Consistent marginals for the spin-(1, ½) XY chain

Each cell n ∈ ℤ has spins aₙ and bₙ of lengths 1 and ½ (ħ = 1), and

H = Σₙ [−aˣₙbˣₙ − bˣₙaˣₙ₊₁ − 0.25 (aʸₙbʸₙ + bʸₙaʸₙ₊₁)].

Bound the ground-state energy per cell, e, by requiring a cluster's density matrix to look translation invariant.

Gaps and percentages come from the printed, rounded numbers, unless stated otherwise.

On the consecutive sites a₁, b₁, a₂, b₂ (written a₁…b₂), sharing each term equally among its copies gives

K = −(1/2) (aˣ₁bˣ₁ + aˣ₂bˣ₂) − bˣ₁aˣ₂ − (1/8) (aʸ₁bʸ₁ + aʸ₂bʸ₂) − (1/4) bʸ₁aʸ₂,

whose translates add up to H. The sectors of K begin at −1.010498 for even parity of the number of steps down from all spins up and −1.010713 for odd. So e ≥ −1.01072 (bounds are verified and rounded outwards). Averaged over translations, the true state has the same reduced density matrix (marginal) on a₁b₁ and a₂b₂, and minimizing ⟨K⟩ under that condition raises the bound to −1.00816. To see what matters, each row below requires one more operator to have the same mean on all its copies in the cluster. Each was picked for its gain and simplicity, from up to 13 tried at that step. Any last rows that gained almost nothing are left out.

operator | copies' means in the previous optimal density matrix | e ≥ | part of the full gain so far
(aˣₙ)² | 0.999, 0.991 | −1.00941 | 51%
aˣₙbˣₙ | 0.493, 0.497 | −1.00816 | 100%

The multipliers of these conditions add terms that cancel between translates. Rounded, they give the certificate

K′ = −0.95 aˣ₁bˣ₁ − 0.05 aˣ₂bˣ₂ − bˣ₁aˣ₂ − 0.125 aʸ₁bʸ₁ − 0.125 aʸ₂bʸ₂ − 0.25 bʸ₁aʸ₂ + 0.45 (aˣ₁)² − 0.45 (aˣ₂)².

The sectors of K′ begin at −1.007994 for even parity and −1.008182 for odd. So e ≥ −1.00819. The last row's −1.00816 uses the multipliers before rounding, in a separate certificate.

On a₁…a₃, equal shares give −1.009193, and equal marginals on a₁b₁a₂ and a₂b₂a₃ give −1.007900.

operator | copies' means in the previous optimal density matrix | e ≥ | part of the full gain so far | lost if only this row is dropped (from unrounded values)
aᶻₙbᶻₙ | −0.041, −0.031 | −1.009100 | 7% | 60%
(aˣₙ)² | 0.997, 0.995, 0.996 | −1.008696 | 38% | 84%
bʸₙaʸₙ₊₁ | 0.025, 0.044 | −1.007939 | 97% | 59%
aᶻₙaᶻₙ₊₁ | −0.005, −0.001 | −1.007932 | 98% | 0.5%

Rounded, the multipliers of these conditions give

K″ = −0.5 aˣ₁bˣ₁ − 0.5 aˣ₂bˣ₂ − 0.5 bˣ₁aˣ₂ − 0.5 bˣ₂aˣ₃ − 0.125 aʸ₁bʸ₁ − 0.125 aʸ₂bʸ₂ − 0.18 bʸ₁aʸ₂ − 0.07 bʸ₂aʸ₃ − 0.06 aᶻ₁bᶻ₁ + 0.06 aᶻ₂bᶻ₂ + 0.24 (aˣ₁)² − 0.48 (aˣ₂)² + 0.24 (aˣ₃)².

The multiplier of aᶻₙaᶻₙ₊₁ rounds to zero. The sectors of K″ begin at −1.0079473 for even parity and −1.0079385 for odd. So e ≥ −1.007948. The last row's −1.007932 uses the multipliers before rounding, and the full −1.007900 uses all the conditions, in separate certificates.

Matrix-product states of bond dimension χ give e ≤ −1.007881 (χ = 2) and −1.007885 (χ = 4 to 32). The best product state found has −1.000000, so the correlation energy is about 0.007885. The table's three lower bounds impose no condition, equal means for the terms of H, and equal marginals. The gap from the third to −1.007885 is given relative to the correlation energy.

best cluster tried of each length | states | no condition | terms of H | marginals | gap | time
a₁b₁a₂ | 18 | −1.0106 | −1.0106 | −1.0106 | 34% | 0.02 s
a₁…b₂ | 36 | −1.01072 | −1.0094 | −1.00816 | 3.5% | 0.04 s
a₁…a₃ | 108 | −1.009193 | −1.00821 | −1.007900 | 0.19% | 0.1 s
a₁…b₃ | 216 | −1.0097 | −1.007907 | −1.007887 | 0.025% | 0.4 s

Hence −1.007887 ≤ e ≤ −1.007885. The lower bound comes from the marginals on a₁…b₃, by a separate certificate that is not printed.

uncertified mean | optimum on 4 spins | on 6 | trial state
aˣₙbˣₙ | 0.496 | 0.496 | 0.496
bˣₙaˣₙ₊₁ | 0.496 | 0.496 | 0.496
aʸₙbʸₙ | 0.034 | 0.032 | 0.032
bʸₙaʸₙ₊₁ | 0.034 | 0.032 | 0.032
(aˣₙ)² | 0.996 | 0.996 | 0.996

The optimum has entropy under 0.01 bits on a₁…b₂ but 1.04 on a₁b₁, a drop that no translation-invariant state can have. On a₁…b₃ the drop is 0.039 bits.

With coefficient g on O = aʸₙbʸₙ + bʸₙaʸₙ₊₁, equal marginals within a₁…b₃ and freshly optimized trial states with χ ≤ 16 give:

g | e ≥ | e ≤ | product state | gap | ⟨O⟩ at the optimum | in the trial state
−0.125 | −1.001958 | −1.001957 | −1.000000 | 0.051% | 0.031 | 0.031
−0.25 | −1.007887 | −1.007885 | −1.000000 | 0.025% | 0.064 | 0.064
−0.375 | −1.017970 | −1.017954 | −1.000000 | 0.089% | 0.098 | 0.098
−0.5 | −1.03260 | −1.03248 | −1.00000 | 0.37% | 0.137 | 0.135
−0.75 | −1.0802 | −1.0774 | −1.0000 | 3.6% | 0.260 | 0.231